A particle in a polyiamond of 34 triangles

·· ▲A ·· ▲B ▼C ·· ·· ▲D ·· ··
·· ▼E ▲F ▼G ▲H ▼I ▲J ▼K ▲L ··
·· ·· ▼M ▲N ▼O ▲P ▼Q ▲R ▼S ··
·· ·· ▲T ▼U ▲V ▼W ▲X ▼Y ▲Z ▼a
▼b ▲c ▼d ▲e ▼f ·· ·· ·· ▼g ··
·· ▼h ·· ·· ·· ·· ·· ·· ·· ··

These equilateral triangles of side 1 are joined along their common edges. Bound the lowest eigenvalue λ₁ of the continuum −∇² with hard walls. Is the uncorrected Crouzeix–Raviart level a lower bound?

Bounds are rounded outwards (lower ones down, upper ones up), and the tabulated levels μ are rounded down. Gaps and percentages come from the printed numbers.

The area is 17√3/2, so Faber–Krahn gives λ₁ ≥ 1.234. Along the three lattice directions, chord lengths ℓ are at most (5, 4, 4) in H, I, J, N, O, P, Q, U, V and W; (5, 4, 3) in f; (4, 4, 3) in F, G, M, R, X and Y. Each chord costs at least π²/ℓ², |∇ψ|² is 2/3 of the three squared derivatives' sum, and no triangle, listed or not, has a smaller Σ1/ℓ² than the first, so λ₁ ≥ (2π²/3)(1/25 + 1/16 + 1/16) ≥ 1.085.

Crouzeix–Raviart functions are linear on each triangle and match only at edge midpoints. Their lowest level μ obeys μu = 16u − 4s, where s sums u over the other edges of an edge's two triangles. By Collatz–Wielandt, the largest s/u for any positive u on the 39 inner edges bounds μ from below:

edge | u | s | s/u ≤
AE | 6 | 20 | 3.334
BC | 8 | 27 | 3.375
BG | 27 | 8 + 36 + 52 = 96 | 3.556
DK | 18 | 42 + 22 = 64 | 3.556
EF | 20 | 6 + 36 + 29 = 71 | 3.550
FG | 36 | 27 + 20 + 29 + 52 = 128 | 3.556
FM | 29 | 20 + 36 + 47 = 103 | 3.552
GH | 52 | 27 + 36 + 48 + 74 = 185 | 3.558
HI | 48 | 52 + 74 + 44 = 170 | 3.542
HO | 74 | 52 + 48 + 76 + 88 = 264 | 3.568
IJ | 44 | 48 + 42 + 66 = 156 | 3.546
JK | 42 | 18 + 44 + 66 + 22 = 150 | 3.572
JQ | 66 | 44 + 42 + 84 + 66 = 236 | 3.576
KL | 22 | 18 + 42 + 17 = 77 | 3.500
LS | 17 | 22 + 37 = 59 | 3.471
MN | 47 | 29 + 76 + 61 = 166 | 3.532
NO | 76 | 74 + 47 + 61 + 88 = 270 | 3.553
NU | 61 | 47 + 76 + 38 + 56 = 217 | 3.558
OP | 88 | 74 + 76 + 84 + 80 = 314 | 3.569
PQ | 84 | 66 + 88 + 80 + 66 = 300 | 3.572
PW | 80 | 88 + 84 + 63 + 51 = 286 | 3.575
QR | 66 | 66 + 84 + 37 + 49 = 236 | 3.576
RS | 37 | 17 + 66 + 49 = 132 | 3.568
RY | 49 | 66 + 37 + 37 + 32 = 172 | 3.511
TU | 38 | 61 + 18 + 56 = 135 | 3.553
Td | 18 | 38 + 12 + 13 = 63 | 3.500
UV | 56 | 61 + 38 + 63 + 38 = 200 | 3.572
VW | 63 | 80 + 56 + 38 + 51 = 225 | 3.572
Vf | 38 | 56 + 63 + 15 = 134 | 3.527
WX | 51 | 80 + 63 + 37 = 180 | 3.530
XY | 37 | 49 + 51 + 32 = 132 | 3.568
YZ | 32 | 49 + 37 + 13 + 13 = 112 | 3.500
Za | 13 | 32 + 13 = 45 | 3.462
Zg | 13 | 32 + 13 = 45 | 3.462
bc | 5 | 12 + 5 = 17 | 3.400
cd | 12 | 18 + 5 + 5 + 13 = 41 | 3.417
ch | 5 | 5 + 12 = 17 | 3.400
de | 13 | 18 + 12 + 15 = 45 | 3.462
ef | 15 | 38 + 13 = 51 | 3.400

So μ ≥ 16 − 4×118/33 = 56/33, from JQ and QR. Liu's bound 1/λ₁ ≤ 1/μ + (0.1893h)² allows for what such functions miss on triangles of side h. With h = 1 it gives λ₁ ≥ 1.599. From above, take a continuous piecewise linear ψ with these values on the lattice with h = 1/2, where dots lie on the wall:

         ·       ·   ·   ·       ·
       ·   ·   ·   1   ·       ·   ·
     ·   0   ·   3   ·   ·   ·   3   ·
       ·   2   6   9  10  10   8   5   ·
         ·   6  12  16  17  15  11   4   ·
           ·   9  16  20  19  15   7   ·
             ·  11  17  18  15   9   ·   ·   ·
           ·   6  11  12  10   7   3   1   ·
 ·   ·   ·   3   6   6   ·   ·   ·   1   ·
   ·   0   1   3   3   ·           ·   ·
     ·   0   ·   ·   ·               ·
       ·   ·
         ·

With Σψ² = 4489 and Σψψ′ = 11695 over neighbouring pairs, λ₁ ≤ 32(13467 − 11695)/(13467 + 11695) ≤ 2.254. On finer meshes, the same two methods give:

h | edges | μ | lower | upper | gap/upper | time
1/2 | 180 | 1.956 | 1.922 | 2.242 | 14% | 10 ms
1/4 | 768 | 2.0283 | 2.019 | 2.128 | 5.1% | 20 ms
1/8 | 3168 | 2.0554 | 2.0530 | 2.0917 | 1.9% | 50 ms
1/16 | 12864 | 2.0655 | 2.0649 | 2.0793 | 0.69% | 0.6 s (also bounding λ₂ to λ₅)

Given λ₂ ≥ 4.25 from the last mesh, Lehmann–Goerisch with 3569 quartic functions narrows this to 2.072046 ≤ λ₁ ≤ 2.072103.

At h = 1, μ ≈ 1.768. With λ₁ ≈ 2.0721, and from h = 1 to 1/16, μ/λ₁ − 1 is −15%, −5.6%, −2.1%, −0.81% and −0.32%. So μ isn't seen to exceed λ₁ on these meshes, though only Liu's term guarantees a bound. That term accounts for 23% of the slack at h = 1/2 and 8.3% at 1/16.